A one-dimensional mixture of one Bose gas and two Fermi gases with contact repulsion

Spinless particles fill an infinite line, with ħ = 1, total density 1 and pair potentials λc δ(x − x′). We bound the ground-state energy per particle, E, at λ = 0.05, 0.1, 1 and 2.

Species | Density | Mass | c with A | c with B | c with C
A (boson) | 0.4 | 1 | 6 | 3 | 5
B (fermion) | 0.3 | 4 | 3 | – | 2
C (fermion) | 0.3 | 2 | 5 | 2 | –

Bounds on E and e(γ) are rounded outwards (lower ones down, upper ones up). Gaps come from the printed numbers.

A Lieb–Liniger gas of density n, inverse mass μ and coupling g has the energy density μn³e(γ)/2, with γ = g/(μn). Here e rises from γ at weak coupling to π²/3, and is enclosed from its integral equation, at the unrounded γ. The lowest state of any symmetry is bosonic, so this is a lower bound for any set of species that share μ and g. Split H into such pieces, where the μ's of those that hold a species add to at most its 1/mass, and the g's of those that hold a pair to at most its λc. The pieces' energies add to a lower bound. Like fermions never meet, so their coupling counts as ∞.

λ | Piece | n | μ | g | γ | e(γ) ≥ | Energy
0.05 | ABC | 1 | 0.085 | 0.1 | 1.18 | 0.7226 | 0.03071
0.05 | AB | 0.7 | 0.046 | 0.05 | 1.55 | 0.8836 | 0.00697
0.05 | AC | 0.7 | 0.14 | 0.15 | 1.53 | 0.8746 | 0.02100
0.05 | B | 0.3 | 0.119 | ∞ | ∞ | 3.289 | 0.00528
0.05 | C | 0.3 | 0.275 | ∞ | ∞ | 3.289 | 0.01221
So E ≥ 0.0761.
0.1 | ABC | 1 | 0.17 | 0.2 | 1.18 | 0.7226 | 0.0614
0.1 | AB | 0.7 | 0.08 | 0.1 | 1.79 | 0.9733 | 0.0134
0.1 | AC | 0.7 | 0.28 | 0.3 | 1.53 | 0.8746 | 0.0420
0.1 | C | 0.3 | 0.05 | ∞ | ∞ | 3.289 | 0.0022
So E ≥ 0.119.
1 | ABC | 1 | 0.25 | 2 | 8.00 | 2.14630 | 0.268288
1 | AC | 0.7 | 0.25 | 2.6 | 14.9 | 2.56636 | 0.110033
1 | A | 0.4 | 0.5 | 1.4 | 7.00 | 2.04237 | 0.032678
So E ≥ 0.410. Unused coupling: AB 1, AC 0.4.
2 | ABC | 1 | 0.25 | 4 | 16.0 | 2.608 | 0.3260
2 | AC | 0.7 | 0.25 | 5 | 28.6 | 2.875 | 0.1233
2 | A | 0.4 | 0.5 | 3 | 15.0 | 2.571 | 0.0411
So E ≥ 0.490. Unused coupling: AB 2, AC 1.

From above, a group of species shares one Lieb–Liniger wavefunction, with μ averaged over its particles and g over its pairs. Groups that overlap are independent, and add the mean field λc n n′ for each two of their species. Separate domains divide the line; n is then the density inside one, and its energy is weighted by its share.

λ | Group | Domain (share) | n | μ | g | γ | e(γ) ≤ | Energy
0.05 | A | 1 (1) | 0.4 | 1 | 0.3 | 0.750 | 0.5103 | 0.01633
0.05 | B | 1 (1) | 0.3 | 0.25 | ∞ | ∞ | 3.290 | 0.01110
0.05 | C | 1 (1) | 0.3 | 0.5 | ∞ | ∞ | 3.290 | 0.02221
Mean field adds 0.05700, so E ≤ 0.1067.
0.1 | A | 1 (1) | 0.4 | 1 | 0.6 | 1.50 | 0.8624 | 0.0276
0.1 | B | 1 (1) | 0.3 | 0.25 | ∞ | ∞ | 3.290 | 0.0111
0.1 | C | 1 (1) | 0.3 | 0.5 | ∞ | ∞ | 3.290 | 0.0222
Mean field adds 0.1140, so E ≤ 0.175.
1 | A | 1 (0.42) | 20/21 | 1 | 6 | 6.30 | 1.959 | 0.3554
1 | B | 2 (0.26) | 15/13 | 0.25 | ∞ | ∞ | 3.290 | 0.1643
1 | C | 3 (0.32) | 15/16 | 0.5 | ∞ | ∞ | 3.290 | 0.2169
So E ≤ 0.737.
2 | A | 1 (0.45) | 8/9 | 1 | 12 | 13.5 | 2.510 | 0.3966
2 | B | 2 (0.24) | 1.25 | 0.25 | ∞ | ∞ | 3.290 | 0.1928
2 | C | 3 (0.31) | 30/31 | 0.5 | ∞ | ∞ | 3.290 | 0.2311
So E ≤ 0.821.

Method | λ = 0.05 | λ = 0.1 | λ = 1 | λ = 2
E ≥, pieces of one species (0.02 s per λ) | 0.0496 | 0.060 | 0.115 | 0.125
E ≥, pieces of up to two species (0.05 s) | 0.0663 | 0.099 | 0.315 | 0.371
E ≥, pieces of up to three species (0.07 s) | 0.0761 | 0.119 | 0.410 | 0.490
E ≤, all independent | 0.1067 | 0.175 | 1.256 | 2.406
E ≤, one group | 1.0281 | 1.029 | 1.029 | 1.029
E ≤, all apart | 0.3016 | 0.375 | 0.737 | 0.821
E ≤, best grouping | 0.1067 | 0.175 | 0.737 | 0.821
best gap/upper bound | 29% | 32% | 44% | 40%